Diffusion coefficient of an exclusion process whose hops depend on four neighbours

Each site of an infinite chain is empty (0) or holds a particle (1). Strings of adjacent sites change at these rates:
001000 ⇌ 000100: 3 both ways
001001 ⇌ 000101: 1 both ways
001010 ⇌ 000110: 1 both ways
001011 ⇌ 000111: 1 both ways
011000 ⇌ 010100: 1 both ways
011001 ⇌ 010101: 1 both ways
011010 ⇌ 010110: 1 both ways
011011 ⇌ 010111: 1 both ways
101000 ⇌ 100100: 1 both ways
101001 ⇌ 100101: 1 both ways
101010 ⇌ 100110: 1 both ways
101011 ⇌ 100111: 1 both ways
111000 ⇌ 110100: 1 both ways
111001 ⇌ 110101: 1 both ways
111010 ⇌ 110110: 1 both ways
111011 ⇌ 110111: 1 both ways
In equilibrium the sites are independent, and 0, 1 have probabilities 3/4, 1/4. Particles are conserved, so there is no gap: if nothing else is conserved, hydrodynamics predicts that a wave of small wave number k relaxes at the rate Dk². Bound the Green–Kubo coefficient D.

Bounds are rounded outwards (lower ones down, upper ones up). Percentages come from the printed bounds, and the one after “at least” is rounded down.

The density is 1/4, and the particle number's variance per site is χ = 3/16. By the Varadhan–Spohn formula, Dχ is the infimum of ΣPc(d + δG)². The sum is over the forward moves, of probability P, rate c and particle displacement d, and δG is the change in any weighted count G of local patterns. G = 0 gives Dχ ≤ (243/4096)(3) + (81/4096) + (81/4096) + (27/4096) + (81/4096) + (27/4096) + (27/4096) + (9/4096) + (81/4096) + (27/4096) + (27/4096) + (9/4096) + (27/4096) + (9/4096) + (9/4096) + (3/4096) = 627/2048, so D ≤ 209/128.

Upper bounds. Let N count a pattern, with * for any site. Scaling one count optimally removes b²/A, where b = ΣPc·d·δG and A = ΣPc·δG². For G = N(1**11) − N(11**1), the flux Pc, in units of 1/524288, splits by (d, δG) as (1, −2): 243, (1, −1): 12852, (1, 0): 126789, (1, 1): 20142, (1, 2): 486. The distinct gains from a pattern of up to 5 sites that contains no 0, alone or less its mirror image:
G | b | A | D ≤
N(1**11) | 243/32768 | 0.04697 | 1.627
N(1**11) − N(11**1) | 243/16384 | 0.06849 | 1.616
Together, N(1**11) − N(11**1), N(1*111) − N(111*1) and N(1*11) − N(11*1) have A = [[0.06849,81/8192,−27/2048], [81/8192,513/32768,27/2048], [−27/2048,27/2048,135/2048]] and b = (243/16384, 0, 0). The weights −A⁻¹b = (−0.276, 0.265, −0.108) remove b·A⁻¹b, and give D ≤ 1.612.

Lower bounds. Take other reversible rates a, of either sign, on the same moves, such that forward minus backward rates in a window equal h(window less its last site) − h(window less its first). Then ΣPa·δG = 0 for every G, and Cauchy–Schwarz gives Dχ ≥ (ΣPad)²/Σ(Pa²/c).
With each rule padded to 6 sites, take a = 11 for 001000→000100, 7 for 001001→000101, 6 for 001010→000110, 6 for 001011→000111, 6 for 011000→010100, 2 for 011001→010101, 5 for 011010→010110, 5 for 011011→010111, 7 for 101000→100100, 3 for 101001→100101, 2 for 101010→100110, 2 for 101011→100111, 6 for 111000→110100, 2 for 111001→110101, 5 for 111010→110110, 5 for 111011→110111. Then h = 11[**1**] − 4[**1*1] − 5[**11*] + 4[**111] + 4[*1**1] + [*1*1*] − 4[*1*11] − 5[*11**] + 4[*111*] + 4[1**1*] − 4[1*1**] − 4[11*1*] + 4[111**], where brackets test a pattern. So Dχ ≥ (87/64)²/(6.652), and D ≥ 1.481.

Optimizing over all patterns, or all such rates, within a window:
sites | independent choices of a | D ≥ | D ≤ | seconds
2 | – | – | 1.633 | <0.01
3 | – | – | 1.633 | <0.01
4 | – | – | 1.633 | <0.01
5 | – | – | 1.612 | 0.01
6 | 4 | 1.482 | 1.582 | 0.03
7 | – | – | 1.575 | 0.1
8 | 10 | 1.519 | 1.573 | 0.7
10 | 32 | 1.541 | – | 1

So 1.541 ≤ D ≤ 1.573, a width of 2.0% of the upper bound. The uncorrelated estimate G = 0 is too high by at least 3.8%. With the same rates at other densities (a on 8 sites, G on 7):
density | bound from G = 0 | D ≥ | D ≤
1/28 | 2.730 | 2.720 | 2.726
1/10 | 2.313 | 2.263 | 2.290
1/2 | 1.125 | 1.071 | 1.093
3/4 | 1.008 | 1.003 | 1.005